Both bounds from the moments of r₁₂: masses 3 and 1 with the repulsion 1/(6r²)

In the 3D continuum, two particles around a fixed centre have, in scaled units,
H = p₁²/6 + p₂²/2 − 1/r₁ − 1/r₂ + V, with V = 1/(6r₁₂²).
Bound the lowest energy E.

Final and intermediate bounds are rounded outwards (lower ones down, upper ones up), with their terms rounded in the safe direction and Δ down. Gaps come from the printed bounds.

1. The bare state. Without V the ground state is φ = exp(−3r₁ − r₂), at −2, and the next level is 3/8 higher. That alone gives E ≥ −2. Convolving the two clouds gives u = r₁₂ the density −(81u/64 − 81u²/16)e^(−2u) + (81u/64 + 27u²/16)e^(−6u), so
⟨1/u²⟩ = 45/16 − (81/64)·ln(3) ≈ 1.42207, ⟨1/u⟩ = 57/64, ⟨u⟩ = 205/128, ⟨u²⟩ = 10/3, ⟨u³⟩ = 9851/1152, ⟨u⁴⟩ = 235/9, ⟨u⁵⟩ = 639755/6912, ⟨u⁶⟩ = 30275/81.

2. Lower bounds. For any f(u), write ⟨f⟩φ as fφ plus a part orthogonal to φ. A state's overlap with the first is limited by its ⟨V⟩, and with the second by its excitation energy, through Cauchy–Schwarz. So E ≥ −2 + Δ whenever 0 < Δ < 3/8 and ⟨f⟩²/Δ ≥ ⟨f²/V⟩ + Var f/(3/8 − Δ).
f = 1 is Bazley's choice: ⟨1/V⟩ ≤ 20 allows Δ = 0.0500, so E ≥ −1.95.
f = 1 − 0.25u: f² = 1 − 0.5u + 0.0625u², ⟨f⟩ ≥ 0.59960, ⟨f²/V⟩ ≤ 4.1381 and Var f ≤ 0.04803. As 0.59960²/0.0835 ≥ 4.1381 + 0.04803/(3/8 − 0.0835), E ≥ −1.9165.
f = 1 − 0.48u + 0.056u²: f² = 1 − 0.96u + 0.3424u² − 0.05376u³ + 0.003136u⁴, ⟨f⟩ ≥ 0.41791, ⟨f²/V⟩ ≤ 1.5653 and Var f ≤ 0.05136. As 0.41791²/0.0996 ≥ 1.5653 + 0.05136/(3/8 − 0.0996), E ≥ −1.9004.

3. Upper bounds. The trial state g(u)φ lies ⟨(2/3)g′² + Vg²⟩/⟨g²⟩ above −2.
g = 1: E ≤ −2 + 0.23702 ≤ −1.7629.
g = 1 + 0.5u: g² = 1 + u + 0.25u² and g′² = 0.25, so E ≤ −2 + (0.1667 + 0.42712)/3.4348 ≤ −1.8271.
g = 1 + 0.6u − 0.03u²: g² = 1 + 1.2u + 0.3u² − 0.036u³ + 0.0009u⁴ and g′² = 0.36 − 0.072u + 0.0036u², so E ≤ −2 + (0.1712 + 0.45603)/3.6375 ≤ −1.8275.

Result: −1.9004 ≤ E ≤ −1.8275. Relative to the trial energy's rise above step 1, 0.1725, the gaps are 71.0% (constant f), 51.6% (linear f) and 42.3% (quadratic f).

Second case. Two particles around a fixed centre have, in scaled units,
H = p₁²/6 + p₂²/2 − 1/r₁ − 1/r₂ + V, with V = 1/(10r₁₂²).

1. The bare state. As in the last case.

2. Lower bounds. Now E ≥ −2 + Δ whenever 0 < Δ < 3/8 and ⟨f⟩²/Δ ≥ ⟨f²/V⟩ + Var f/(3/8 − Δ).
f = 1 is Bazley's choice: ⟨1/V⟩ ≤ 33.334 allows Δ = 0.02999, so E ≥ −1.97001.
f = 1 − 0.25u: f² = 1 − 0.5u + 0.0625u², ⟨f⟩ ≥ 0.59960, ⟨f²/V⟩ ≤ 6.8968 and Var f ≤ 0.04803. As 0.59960²/0.05103 ≥ 6.8968 + 0.04803/(3/8 − 0.05103), E ≥ −1.94897.
f = 1 − 0.5u + 0.06u²: f² = 1 − u + 0.37u² − 0.06u³ + 0.0036u⁴, ⟨f⟩ ≥ 0.39921, ⟨f²/V⟩ ≤ 2.3536 and Var f ≤ 0.05333. As 0.39921²/0.06312 ≥ 2.3536 + 0.05333/(3/8 − 0.06312), E ≥ −1.93688.

3. Upper bounds. The trial state g(u)φ lies ⟨(2/3)g′² + Vg²⟩/⟨g²⟩ above −2.
g = 1: E ≤ −2 + 0.14221 = −1.85779.
g = 1 + 0.26u: g² = 1 + 0.52u + 0.0676u² and g′² = 0.0676, so E ≤ −2 + (0.04507 + 0.19528)/2.0581 = −7047/3742 ≤ −1.88321.
g = 1 + 0.35u − 0.03u²: g² = 1 + 0.7u + 0.0625u² − 0.021u³ + 0.0009u⁴ and g′² = 0.1225 − 0.042u + 0.0036u², so E ≤ −2 + (0.04483 + 0.20774)/2.1733 ≤ −1.88378.

Result: −1.93688 ≤ E ≤ −1.88378. Relative to the trial energy's rise above step 1, 0.11622, the gaps are 74.2% (constant f), 56.1% (linear f) and 45.7% (quadratic f).

Third case. Two particles around a fixed centre have, in scaled units,
H = p₁²/6 + p₂²/2 − 1/r₁ − 1/r₂ + V, with V = 1/(20r₁₂²).

1. The bare state. As in the last case.

2. Lower bounds. Now E ≥ −2 + Δ whenever 0 < Δ < 3/8 and ⟨f⟩²/Δ ≥ ⟨f²/V⟩ + Var f/(3/8 − Δ).
f = 1 is Bazley's choice: ⟨1/V⟩ ≤ 66.667 allows Δ = 0.01499, so E ≥ −1.98501.
f = 1 − 0.26u: f² = 1 − 0.52u + 0.0676u², ⟨f⟩ ≥ 0.58359, ⟨f²/V⟩ ≤ 13.037 and Var f ≤ 0.05194. As 0.58359²/0.02582 ≥ 13.037 + 0.05194/(3/8 − 0.02582), E ≥ −1.97418.
f = 1 − 0.5u + 0.06u²: f² = 1 − u + 0.37u² − 0.06u³ + 0.0036u⁴, ⟨f⟩ ≥ 0.39921, ⟨f²/V⟩ ≤ 4.7072 and Var f ≤ 0.05333. As 0.39921²/0.03277 ≥ 4.7072 + 0.05333/(3/8 − 0.03277), E ≥ −1.96723.

3. Upper bounds. The trial state g(u)φ lies ⟨(2/3)g′² + Vg²⟩/⟨g²⟩ above −2.
g = 1: E ≤ −2 + 0.071104 ≤ −1.92889.
g = 1 + 0.12u: g² = 1 + 0.24u + 0.0144u² and g′² = 0.0144, so E ≤ −2 + (0.0096 + 0.082511)/1.4323 ≤ −1.93569.
g = 1 + 0.17u − 0.016u²: g² = 1 + 0.34u − 0.0031u² − 0.00544u³ + 0.000256u⁴ and g′² = 0.0289 − 0.01088u + 0.001024u², so E ≤ −2 + (0.009926 + 0.085697)/1.4943 ≤ −1.93600.

Result: −1.96723 ≤ E ≤ −1.93600. Relative to the trial energy's rise above step 1, 0.064, the gaps are 76.6% (constant f), 59.7% (linear f) and 48.8% (quadratic f).